Three charges in a plane, odd under reflection: a lower bound from the local energy, built term by term

Particles 1 and 2 move in the xy plane with masses 1 and 2 and charges −1 and −1, around a fixed particle 3 of charge 1.5. The distances of 1 and 2 from 3 are a and b, and from each other u. Throughout, ∇² stands for Σ∇ᵢ²/mᵢ and ∇f·∇g for Σ∇ᵢf·∇ᵢg/mᵢ, summed over the moving particles. E is the lowest level with orbital angular momentum 0 whose spatial wave function is odd under y → −y. In units with ħ = 1, in which the Coulomb energy of unit charges at unit distance is 1,
  H = −∇²/2 + V, with V = −3/(2a) − 3/(2b) + 1/u.
A large variational calculation gives E ≈ −1.07007 (computed), and the continuum for this symmetry starts at −1 (the symmetry rules out s orbitals). The task is to prove a lower bound without a basis set.

The configurations are |a − b| ≤ u ≤ a + b. The cosines of the triangle's angles at 1, 2 and 3 are c₁ = (a² + u² − b²)/(2au), c₂ = (b² + u² − a²)/(2bu) and c = (a² + b² − u²)/(2ab). The Cartesian coordinates x₁, y₁, x₂, y₂ are measured from 3. The lowest state is unique and has no nodes beyond those that its symmetry forces, so it is χ times a function of a, b and u, where χ = x₁y₂ − y₁x₂. As ∇²χ = 0, ∇²(χf) = χΔf, where Δf = ∇²f + 2∇χ·∇f/χ. Then
  |∇a|² = 1, |∇b|² = 1/2, |∇u|² = 3/2, ∇a·∇b = 0, ∇a·∇u = c₁, ∇b·∇u = c₂/2, Δa = 3/a, Δb = 3/(2b), Δu = 9/(2u).

The local energy of φ = χ exp(−S) is
  W = Hφ/φ = V + ΔS/2 − |∇S|²/2.
For any state ψ of this form, integration by parts gives ⟨ψ|H − W|ψ⟩ = ∫|∇ψ − ψ∇φ/φ|²/2 ≥ 0, so E ≥ inf W (Barta's inequality). Here S must be finite inside the region. It may have cusps, but no kink across a surface, which would add a delta function to W. W is concave in the coefficients of S, so optimizing them is a convex problem with one constraint for each configuration, and only a few constraints are active. Adding a multiple of f to S changes W at the rate Δf/2 − ∇S·∇f. It can raise the best bound by at most its coefficient times the sum of these rates, weighted by the active constraints' Lagrange multipliers. Limits are for ε → 0⁺. Where W diverges, the constraint is that its leading coefficient is not negative, and the rates are those of that coefficient. The rates use the printed coefficients. Multipliers and optimized values are only computed. The multipliers add up to 1, apart from those where W diverges, and negligible ones are left out. “Proved” means that W ≥ the bound, with its denominators cleared, was verified rigorously for all configurations by Bernstein subdivision. Proved bounds are rounded down, and the gaps and their percentages come from the bounds and E as printed.

Start with S = αa + βb + γu, for which
  W = 3(α − 1)/(2a) + 3(β − 2)/(4b) + (9γ + 4)/(4u) − α²/2 − β²/4 − 3γ²/4 − αγc₁ − βγc₂/2.
With γ = 0, β = 2 and α = 1, E ≥ −1.5 is proved, which leaves a gap of 0.43 to the computed E.
At the optimum, the active constraints are:
  (1) a = 1/ε + 2, b = 2, u = 1/ε (particle 1 far away, in line on the same side of 3): W → −α²/2 − αγ − β²/4 + βγ/2 − 3γ²/4 + 3β/8 − 3/4, multiplier 1
  (2) a = 2 + ε, b = ε, u = 2 (particle 2 at 3, in line on the same side of 3): εW → 3β/4 − 3/2, multiplier 0.83
  (3) a = ε, b = 2 + ε, u = 2 (particle 1 at 3, in line on the same side of 3): εW → 3α/2 − 3/2, multiplier 0.67
Constraint (1) lies on a = 1/ε + ℓ, b = ℓ, u = 1/ε for some ℓ, where
  W → 3(β − 2)/(4ℓ) − (α + γ)²/2 − (β − γ)²/4.

Each new term comes from a scan of simple ones, with constants sized from the variational wave function. Every candidate in turn is added, with all the coefficients roughly optimized, and one is picked by how much of the gap it closes, with a penalty for a long Δf. The other candidates shown are sampled afterwards, favouring those that gain, but leaving out any that beat it or nearly tie. Pairs of the candidates shown are tried too, though some may be skipped. A pair is kept only if it looks clearly better than those tried that include the term picked and have no tiny coefficient. The search also tries dropping a term that it added earlier, or changing any constant in it. These tries are reported only when they are adopted.

Round 1. About 190 candidates are tried for a term δf, including these:
  f = ab/(5 + a + b), Δf = 3a/(2b(5 + a + b)) + 3b/(a(5 + a + b)) − 5a/(2(5 + a + b)²) − 5b/(5 + a + b)² + 3ab/(5 + a + b)³.
  f = ab/(a + b), Δf = 3a/(2b(a + b)) + 3b/(a(a + b)) − 5a/(2(a + b)²) − 5b/(a + b)² + 3ab/(a + b)³.
  f = ln(10 + u²), Δf = 12/(10 + u²) − 6u²/(10 + u²)².
  f = u², Δf = 12. It makes ε²W → −3δ² at a = 1/ε + 2, b = 2, u = 1/ε, so δ = 0.
One more from the sample is left out, because its weighted sum of rates is unreliable.
With all the coefficients optimized again:
  f | rates at (1), (2), (3) | weighted sum | best δ | bound
  ab/(5 + a + b) | −0.63, 0.21, 0.43 | −0.17 | no gain (meaning under about 1% of what is left to gain)
  ab/(a + b) | −0.63, 0.75, 1.5 | 1.0 | 0.30 | −1.28
  ln(10 + u²) | 0, 0, 0 | 0 | no gain
Keep ab/(a + b), so that S = αa + βb + γu + δab/(a + b).
With δ = 0.3, γ = 0, β = 1.7 and α = 0.75, E ≥ −1.29 is proved, which leaves a gap of 0.22.
At the optimum, the active constraints are:
  (1) a = 1/ε² + 1/ε, b = 1/ε, u = 1/ε² (both far away, in line on the same side of 3): W → −α²/2 − αγ − β²/4 + βγ/2 − βδ/2 − 3γ²/4 + γδ/2 − δ²/4, multiplier 0.66
  (2) a = 1/ε², b = 1/ε, u = 1/ε² + 1/ε (both far away, in line on opposite sides of 3): W → −α²/2 − αγ − β²/4 − βγ/2 − βδ/2 − 3γ²/4 − γδ/2 − δ²/4, multiplier 0.34
  (3) a = 2 + ε, b = ε, u = 2 (particle 2 at 3, in line on the same side of 3): εW → 3β/4 + 3δ/4 − 3/2, multiplier 1
  (4) a = 0.62ε, b = ε, u = 1.62ε (both at 3, in line on opposite sides of 3): the coefficient of 1/ε in W, multiplier 0.31

Round 2. About 190 candidates are tried for a term ηf, including these:
  f = ln(20 + a + b), Δf = 3/(a(20 + a + b)) + 3/(2b(20 + a + b)) − 3/(2(20 + a + b)²).
  f = ln(2 + a), Δf = 3/(a(2 + a)) − 1/(2 + a)².
  f = ln(30 + a + b + u), Δf = 3/(a(30 + a + b + u)) + 3/(2b(30 + a + b + u)) + 9/(2u(30 + a + b + u)) − (3 + 2c₁ + c₂)/(30 + a + b + u)².
  f = ln(5 + a + b), Δf = 3/(a(5 + a + b)) + 3/(2b(5 + a + b)) − 3/(2(5 + a + b)²).
With all the coefficients optimized again:
  f | rates at (1), (2), (3), (4) | weighted sum | best η | bound
  ln(20 + a + b) | 0, 0, 0.034, 0.16 | 0.084 | 4.7 | −1.188
  ln(2 + a) | 0, 0, 0, 1.2 | 0.37 | 0.40 | −1.214
  ln(30 + a + b + u) | 0, 0, 0.022, 0.15 | 0.069 | 3.9 | −1.203
  ln(5 + a + b) | 0, 0, 0.11, 0.63 | 0.31 | 1.3 | −1.168
Keep ln(5 + a + b), so that S = αa + βb + γu + δab/(a + b) + η ln(5 + a + b).
With η = 1.3, δ = 0.5, γ = −0.02, β = 1.5 and α = 0.51, E ≥ −1.172 is proved, which leaves a gap of 0.10.
At the optimum, the active constraints are:
  (1) a = 12.8, b = 0.8, u = 12 (in line on the same side of 3): multiplier 0.51
  (2) a = 1.21, b = 0.94, u = 2.15 (in line on opposite sides of 3): multiplier 0.48
  (3) a = 2.3, b = 0.8, u = 3.1 (in line on opposite sides of 3): multiplier 0.01
  (4) a = 1/ε + ε, b = ε, u = 1/ε (particle 2 at 3, particle 1 far away, in line on the same side of 3): εW → 3β/4 + 3δ/4 − 3/2, multiplier 0.12
  (5) a = ε, b = 1/ε + ε, u = 1/ε (particle 1 at 3, particle 2 far away, in line on the same side of 3): εW → 3α/2 + 3δ/2 − 3/2, multiplier 0.0083

Round 3. About 180 candidates are tried for a term ζf, including these:
  f = u²/(5 + u), Δf = 12/(5 + u) − 21u/(2(5 + u)²) + 3u²/(5 + u)³.
  f = a²/(2 + b + u), Δf = 8/(2 + b + u) − 3a²/(2b(2 + b + u)²) − 9a²/(2u(2 + b + u)²) − 4ac₁/(2 + b + u)² + 2a²(2 + c₂)/(2 + b + u)³.
  f = ln(50 + (b − u)²), Δf = 3(b − u)/(b(50 + (b − u)²)) − 9(b − u)/(u(50 + (b − u)²)) + 2(2 − c₂)/(50 + (b − u)²) + 4(b − u)²(c₂ − 2)/(50 + (b − u)²)².
  f = ln(20 + (b − u)²), Δf = 3(b − u)/(b(20 + (b − u)²)) − 9(b − u)/(u(20 + (b − u)²)) + 2(2 − c₂)/(20 + (b − u)²) + 4(b − u)²(c₂ − 2)/(20 + (b − u)²)².
With all the coefficients optimized again:
  f | rates at (1), (2), (3), (4), (5) | weighted sum | best ζ | bound
  u²/(5 + u) | 0.59, −0.22, −0.50, 0, 0 | 0.19 | 0.21 | −1.147
  a²/(2 + b + u) | −1.2, 0.40, 0.23, −0.75, 0 | −0.51 | −0.13 | −1.135
  ln(50 + (b − u)²) | 0.085, −0.0061, −0.060, 0, 0 | 0.040 | 0.58 | −1.154
  ln(20 + (b − u)²) | 0.096, −0.018, −0.14, 0, 0 | 0.039 | 0.29 | −1.165
Keep a²/(2 + b + u), so that S = αa + βb + γu + δab/(a + b) + η ln(5 + a + b) + ζa²/(2 + b + u).
With ζ = −0.14, η = 1.6, δ = 0.42, γ = −0.1, β = 1.47 and α = 0.6, E ≥ −1.139 is proved, which leaves a gap of 0.069.
At the optimum, the active constraints are:
  (1) a = 4.2, b = 0.67, u = 4.13 (79° apart as seen from 3): multiplier 0.57
  (2) a = 1.57, b = 0.65, u = 2.22 (in line on opposite sides of 3): multiplier 0.25
  (3) a = 1.14, b = 7.85, u = 6.71 (in line on the same side of 3): multiplier 0.17
  (4) a = 1/ε², b = 1/ε, u = 1/ε² + 1/ε (both far away, in line on opposite sides of 3): W → −α²/2 − αγ − αζ − β²/4 − βγ/2 − βδ/2 + βζ − 3γ²/4 − γδ/2 − δ²/4 + δζ − 3ζ²/2, multiplier 0.01

Round 4. About 180 candidates are tried for a term κf, including these:
  f = u²/(a + b), Δf = 12/(a + b) − 3u²/(a(a + b)²) − 3u²/(2b(a + b)²) − 2u(2c₁ + c₂)/(a + b)² + 3u²/(a + b)³.
  f = ab/(a + b + u), Δf = 3a/(2b(a + b + u)) + 3b/(a(a + b + u)) − a(5 + 2c₂)/(2(a + b + u)²) − 9ab/(2u(a + b + u)²) − b(5 + 2c₁)/(a + b + u)² + 2ab(3 + 2c₁ + c₂)/(a + b + u)³.
  f = (u − a)²/(3 + b)², Δf = −6(u − a)/(a(3 + b)²) + 9(u − a)/(u(3 + b)²) + (5 − 4c₁)/(3 + b)² − 3(u − a)²/(b(3 + b)³) − 4c₂(u − a)/(3 + b)³ + 3(u − a)²/(3 + b)⁴.
  f = ln(20 + (a − b)²), Δf = 6(a − b)/(a(20 + (a − b)²)) − 3(a − b)/(b(20 + (a − b)²)) + 3/(20 + (a − b)²) − 6(a − b)²/(20 + (a − b)²)².
With all the coefficients optimized again:
  f | rates at (1), (2), (3), (4) | weighted sum | best κ | bound
  u²/(a + b) | 0.327, −1.68, 1.64, −1.40 | 0.031 | no gain
  ab/(a + b + u) | 0.020, 0.052, 0.044, −0.52 | 0.027 | 0.95 | −1.120
  (u − a)²/(3 + b)² | 0.036, −0.073, 0.11, 0 | 0.021 | 0.086 | −1.134
  ln(20 + (a − b)²) | −0.058, 0.069, −0.18, 0 | −0.046 | −0.27 | −1.129
Keep ab/(a + b + u), so that S = αa + βb + γu + δab/(a + b) + η ln(5 + a + b) + ζa²/(2 + b + u) + κab/(a + b + u).
With κ = 1, ζ = −0.14, η = 1.5, δ = −0.06, γ = −0.08, β = 1.42 and α = 0.56, E ≥ −1.122 is proved, which leaves a gap of 0.052.

So far, S = 0.56a + 1.42b − 0.08u − 0.06ab/(a + b) + 1.5 ln(5 + a + b) − 0.14a²/(2 + b + u) + ab/(a + b + u)
gives E ≥ −1.122. The gap is 12% of the first one, and 74% of the binding energy. Optimized, all the terms give −1.120, and leaving out one that was added earlier would give:
  without ab/(a + b): −1.120
  without ln(5 + a + b): −1.257
  without a²/(2 + b + u): −1.152

The search went further. Those steps are left out, as each gained little or was not proved, but they did lead to a better bound. The best one proved is E ≥ −1.116, which leaves a gap of 0.046, and comes from
  S = 0.55a + 1.4b − 0.18u + 1.6 ln(5 + a + b) − 0.17a²/(2 + b + u) + 0.9ab/(a + b + u) + 0.5 ln(30 + u²).